The order of the low levels of He₅H⁹⁺ (pentagonal pyramid, R = 1.25 bohr)

Two electrons move in the continuum around fixed nuclei: H is the apex of a pentagonal pyramid with every edge R, and He(1), He(2), He(3), He(4) and He(5) go round its base, where R = 1.25. In atomic units Ĥ = h₁ + h₂ + 1/r₁₂, with h = −∇²/2 − 1/r_H − 2/r_He(1) − 2/r_He(2) − 2/r_He(3) − 2/r_He(4) − 2/r_He(5). Energies omit the nuclear repulsion, 5·2/1.25 + 5·4/1.25 + 5·4/2.0225 ≈ 33.889. The point group is C5v, with H at (0, 0, 0.60) and He(1) at (1.06, 0, −0.06) and the others placed by symmetry. Levels are numbered 1¹A₁, 2¹A₁, … in each sector. How much of their order can be proved?

Bounds are rounded outwards (lower ones down, upper ones up). Gaps come from the printed numbers.

The states of h below −4.05 are counted by the eigenvalues above 1 of its Birman–Schwinger kernel. Expanding that in 1710 Sturmians, with a bound on the rest, shows that eigenvalue number 15 is at most 0.958, so there are only 14: 4×a₁ + 3×e₁ + 2×e₂. Gaussian orbitals |i⟩ approximate those, and 2×a₁ + 2×e₁ + e₂ more allow for correlation. Bounds on their residuals prove h ≥ Σ eᵢ|i⟩⟨i| − 4.05(1 − P), where P projects on all 22. These are the main ones used below, with their radius about the centre of charge, their mean inverse distance from each kind of centre (which shows where they sit) and their e:

orbital | √⟨r²⟩ | ⟨1/r_H⟩ | ⟨1/r_He(1)⟩ | e
1a₁ | 0.955 | 1.18 | 0.98 | −9.276
1e₁ | 1.15 | 0.87 | 1.01 | −8.007
1e₂ | 1.30 | 0.76 | 1.02 | −6.499
2a₁ | 1.17 | 1.50 | 0.78 | −6.447
3a₁ | 1.4 | 0.88 | 0.80 | −5.652
2e₁ | 1.5 | 0.79 | 0.68 | −4.806

Without repulsion a configuration has its bare energy, the sum of its e. A state with an electron outside P is only known to lie above −9.276 − 4.05 = −13.326, a ceiling on every bound from these orbitals. Bazley's projection restores part of the repulsion: by Cauchy–Schwarz, 1/r₁₂ is at least the operator that is (Q r₁₂ Q)⁻¹ on a set Q of configurations and 0 elsewhere, so that replacement lowers every level. Here Q holds all 484 products, and the true Ĥ in the same space gives upper bounds (29 s). Each gap is relative to the level's distance below the one-electron ion at −9.275.

level | leading configuration (uncertified) | its bare energy | lower | upper | gap
1¹A₁ | (1a₁)² 97% | −9.276 − 9.276 = −18.552 | −17.637 | −17.597 | 0.48%
1³E₁ | 1a₁ 1e₁ over 99% | −9.276 − 8.007 = −17.283 | −16.628 | −16.614 | 0.19%
1¹E₁ | 1a₁ 1e₁ 97% | −9.276 − 8.007 = −17.283 | −16.282 | −16.201 | 1.2%
1¹E₂ | (1e₁)² 70% | −8.007 − 8.007 = −16.014 | −15.374 | −15.362 | 0.20%
1³A₂ | (1e₁)² over 99% | −8.007 − 8.007 = −16.014 | −15.318 | −15.297 | 0.35%
2¹A₁ | (1e₁)² 87% | −8.007 − 8.007 = −16.014 | −15.141 | −15.052 | 1.5%
1³E₂ | 1a₁ 1e₂ 99% | −9.276 − 6.499 = −15.775 | −15.086 | −15.046 | 0.69%
1³A₁ | 1a₁ 2a₁ over 99% | −9.276 − 6.447 = −15.723 | −15.023 | −14.979 | 0.77%
3¹A₁ | 1a₁ 2a₁ 90% | −9.276 − 6.447 = −15.723 | −14.847 | −14.720 | 2.3%
2¹E₂ | 1a₁ 1e₂ 67% | −9.276 − 6.499 = −15.775 | −14.839 | −14.698 | 2.6%
2³A₁ | 1a₁ 3a₁ 99% | −9.276 − 5.652 = −14.928 | −14.240 | −14.211 | 0.59%
4¹A₁ | 1a₁ 3a₁ 95% | −9.276 − 5.652 = −14.928 | −14.093 | −14.009 | 1.8%
2³E₂ | 1e₁ 1e₂ 98% | −8.007 − 6.499 = −14.506 | −13.960 | −13.939 | 0.45%
2³E₁ | 1e₁ 1e₂ 86% | −8.007 − 6.499 = −14.506 | −13.836 | −13.793 | 0.95%
2¹E₁ | 1e₁ 2a₁ 65% | −8.007 − 6.447 = −14.454 | −13.819 | −13.776 | 0.96%
3³E₁ | 1e₁ 2a₁ 85% | −8.007 − 6.447 = −14.454 | −13.773 | −13.729 | 0.99%
3¹E₁ | 1e₁ 1e₂ 65% | −8.007 − 6.499 = −14.506 | −13.686 | −13.584 | 2.4%
3¹E₂ | 1e₁ 1e₂ 85% | −8.007 − 6.499 = −14.506 | −13.600 | −13.459 | 3.4%
4³E₁ | 1a₁ 2e₁ 97% | −9.276 − 4.806 = −14.082 | −13.459 | −13.410 | 1.2%

The same calculation puts every other level at −13.373 or above, so exactly 4·1 + 6·2 + 3·3 + 6·6 = 61 states lie lower, counting each level's spin and spatial degeneracy. The proved order is 1¹A₁ < 1³E₁ < 1¹E₁ < 1¹E₂ < 1³A₂ < {2¹A₁, 1³E₂} < 1³A₁ < {3¹A₁, 2¹E₂} < 2³A₁ < 4¹A₁ < 2³E₂ < {2³E₁, 2¹E₁} < 3³E₁ < {3¹E₁, 3¹E₂, 4³E₁}, with chains of overlapping enclosures in braces. Within braces, 3¹E₁ lies below 4³E₁. Repulsion puts 3³E₁ below 3¹E₂, although 1e₁ 2a₁ starts 0.052 above 1e₁ 1e₂.

Separate Temple–Lehmann bounds with correlated Gaussians narrow 1¹A₁ to [−17.602114, −17.601633], 1³E₁ to [−16.61645, −16.61534], 1¹E₁ to [−16.212819, −16.212505], 2¹A₁ to [−15.0717, −15.0649], 3¹A₁ to [−14.762, −14.750] and 4¹A₁ to [−14.052, −14.027].

Where one configuration makes up at least half of both a triplet and a singlet of the same symmetry, the best of these enclosures test Hund's rule. The means are those of the pure configuration in each spin:

configuration | levels | ⟨r₁₂⟩ | ⟨1/r₁₂⟩ | singlet − triplet | lower level
1a₁ 1e₁ | 1³E₁, 1¹E₁ | 1.65, 1.12 | 0.681, 1.16 | [0.402521, 0.403945] | triplet
1a₁ 1e₂ | 1³E₂, 2¹E₂ | 1.53, 1.46 | 0.741, 0.948 | [0.207, 0.388] | triplet
1a₁ 2a₁ | 1³A₁, 3¹A₁ | 1.51, 1.28 | 0.753, 1.02 | [0.217, 0.273] | triplet
1a₁ 3a₁ | 2³A₁, 4¹A₁ | 1.57, 1.47 | 0.734, 0.958 | [0.159, 0.213] | triplet
1e₁ 1e₂ | 2³E₂, 3¹E₂ | 1.95, 1.24 | 0.568, 1.11 | [0.339, 0.501] | triplet
1e₁ 1e₂ | 2³E₁, 3¹E₁ | 1.62, 1.57 | 0.724, 0.950 | [0.107, 0.252] | triplet
1e₁ 2a₁ | 3³E₁, 2¹E₁ | 1.58, 1.50 | 0.730, 0.833 | [−0.090, −0.003] | singlet